Diamagnetism and the Landau bound combined

(a) A particle in the plane has H = Π² + V, where Π = p − A and ħ = 2m = 1. The field curl A is B = 2, and V = r⁴/2 − r²/2. Enclose its lowest energy E₀ over all angular momenta.
(b) As in (a), with V = r⁴ − r²/2.
(c) As in (a), with V = 2r⁴ − r²/2.

Bounds are rounded outwards (lower ones down, upper ones up). Gaps and percentages come from the rounded numbers as printed.

(a) As [Π₁, Π₂] = iB, Π² − B is a square. By the diamagnetic inequality also Π² ≥ div W − W² for any radial field W, with div W = W′ + W/r. Mixing them in shares θ and 1 − θ gives H ≥ U = V + θB + (1 − θ)(div W − W²).

θ = 1 has U = r⁴/2 − r²/2 + 2, and
  U − 15/8 = r⁴/2 − r²/2 + 1/8 = (1/2)(r² − 1/2)² ≥ 0
so E₀ ≥ 15/8 > 1.87.

θ = 0 with W = 5r²/8 + 3/8 has
  U = r⁴/2 − r²/2 + (−25r⁴/64 − 15r²/32 + 15r/8 − 9/64 + 3/(8r)) = 7r⁴/64 − 31r²/32 + 15r/8 − 9/64 + 3/(8r)
  r(U − 5/4) = 7r⁵/64 − 31r³/32 + 15r²/8 − 89r/64 + 3/8 = (r − 1)²[(r − 1)²(7r/64 + 3/8) + r²/16] ≥ 0
so E₀ ≥ 5/4 = 1.25.

θ = 9/10 with W = 5r²/3 + 1/6 has
  U = r⁴/2 − r²/2 + (9/10)·2 + (1/10)(−25r⁴/9 − 5r²/9 + 5r − 1/36 + 1/(6r)) = 2r⁴/9 − 5r²/9 + r/2 + 647/360 + 1/(60r)
  r(U − 39/20) = 2r⁵/9 − 5r³/9 + r²/2 − 11r/72 + 1/60 = (r − 3/4)²[(r − 1/4)²(2r/9 + 22/63) + (2/21)(r − 5/48)²] + (65/3456)(r − 9/20)² ≥ 0
so E₀ ≥ 39/20 = 1.95.

Upper bound. Take A azimuthal, of size r. Radial states see the potential r⁴/2 + r²/2. The state ψ = e^(−ar²/2) has ⟨rⁿ⁺²⟩/⟨rⁿ⟩ = (n + 2)/(2a), and kinetic energy a. So ⟨H⟩ = a + 1/a² + 1/(2a), which has a minimum near a = 1.39, and a = 3/2 gives E₀ ≤ 3/2 + 4/9 + 1/3 = 41/18 < 2.28.

So 1.95 ≤ E₀ ≤ 2.28, a gap of 16% of ⟨Π²⟩ (2.11). Numerically (uncertified) E₀ ≈ 2.249. On the same scale the lower bounds 1.87, 1.25 and 1.95 miss it by 18%, 47% and 14%, and the upper by 1.5%.

(b) θ = 1 has U = r⁴ − r²/2 + 2, and
  U − 31/16 = r⁴ − r²/2 + 1/16 = (r² − 1/4)² ≥ 0
so E₀ ≥ 31/16 > 1.937.

θ = 0 with W = r²/2 + 7r/8 has
  U = r⁴ − r²/2 + (−r⁴/4 − 7r³/8 − 49r²/64 + 3r/2 + 7/4) = 3r⁴/4 − 7r³/8 − 81r²/64 + 3r/2 + 7/4
  U − 7/4 = 3r⁴/4 − 7r³/8 − 81r²/64 + 3r/2 = (3/4)r²(r − 5/4)² + r(r − 39/32)² + 15r/1024 ≥ 0
so E₀ ≥ 7/4 = 1.75.

θ = 3/4 with W = 7r²/4 + 1/2 has
  U = r⁴ − r²/2 + (3/4)·2 + (1/4)(−49r⁴/16 − 7r²/4 + 21r/4 − 1/4 + 1/(2r)) = 15r⁴/64 − 15r²/16 + 21r/16 + 23/16 + 1/(8r)
  r(U − 25/12) = 15r⁵/64 − 15r³/16 + 21r²/16 − 31r/48 + 1/8 = (r − 2/3)²[(r − 2/3)²(15r/64 + 5/8) + 5r/48] + r²/16 + r/432 + 1/648 ≥ 0
so E₀ ≥ 25/12 > 2.083.

Upper bound. Take A azimuthal, of size r. Radial states see the potential r⁴ + r²/2. The state ψ = e^(−ar²/2) has ⟨rⁿ⁺²⟩/⟨rⁿ⟩ = (n + 2)/(2a), and kinetic energy a. So ⟨H⟩ = a + 2/a² + 1/(2a), which has a minimum near a = 1.69, and a = 5/3 gives E₀ ≤ 5/3 + 18/25 + 3/10 = 403/150 < 2.687.

So 2.083 ≤ E₀ ≤ 2.687, a gap of 26% of ⟨Π²⟩ (2.28). Numerically (uncertified) E₀ ≈ 2.6589. On the same scale the lower bounds 1.937, 1.750 and 2.083 miss it by 32%, 40% and 25%, and the upper by 1.2%.

(c) θ = 1 has U = 2r⁴ − r²/2 + 2, and
  U − 63/32 = 2r⁴ − r²/2 + 1/32 = 2(r² − 1/8)² ≥ 0
so E₀ ≥ 63/32 > 1.96.

θ = 0 with W = 3r²/5 + 6r/5 has
  U = 2r⁴ − r²/2 + (−9r⁴/25 − 36r³/25 − 36r²/25 + 9r/5 + 12/5) = 41r⁴/25 − 36r³/25 − 97r²/50 + 9r/5 + 12/5
  U − 12/5 = 41r⁴/25 − 36r³/25 − 97r²/50 + 9r/5 = r(r − 1)²(41r/25 + 9/5) + r³/25 + r²/50 ≥ 0
so E₀ ≥ 12/5 = 2.4.

θ = 1/3 with W = 2r²/3 + 4r/3 has
  U = 2r⁴ − r²/2 + (1/3)·2 + (2/3)(−4r⁴/9 − 16r³/9 − 16r²/9 + 2r + 8/3) = 46r⁴/27 − 32r³/27 − 91r²/54 + 4r/3 + 22/9
  U − 22/9 = 46r⁴/27 − 32r³/27 − 91r²/54 + 4r/3 = r(r − 1)²(46r/27 + 2/9) + 2r(r − 53/72)² + 71r/2592 ≥ 0
so E₀ ≥ 22/9 > 2.44.

Upper bound. Take A azimuthal, of size r. Radial states see the potential 2r⁴ + r²/2. The state ψ = e^(−ar²/2) has ⟨rⁿ⁺²⟩/⟨rⁿ⟩ = (n + 2)/(2a), and kinetic energy a. So ⟨H⟩ = a + 4/a² + 1/(2a), which has a minimum near a = 2.08, and a = 2 gives E₀ ≤ 2 + 1 + 1/4 = 13/4 = 3.25.

So 2.44 ≤ E₀ ≤ 3.25, a gap of 32% of ⟨Π²⟩ (2.55). Numerically (uncertified) E₀ ≈ 3.207. On the same scale the lower bounds 1.96, 2.40 and 2.44 miss it by 49%, 32% and 30%, and the upper by 1.7%.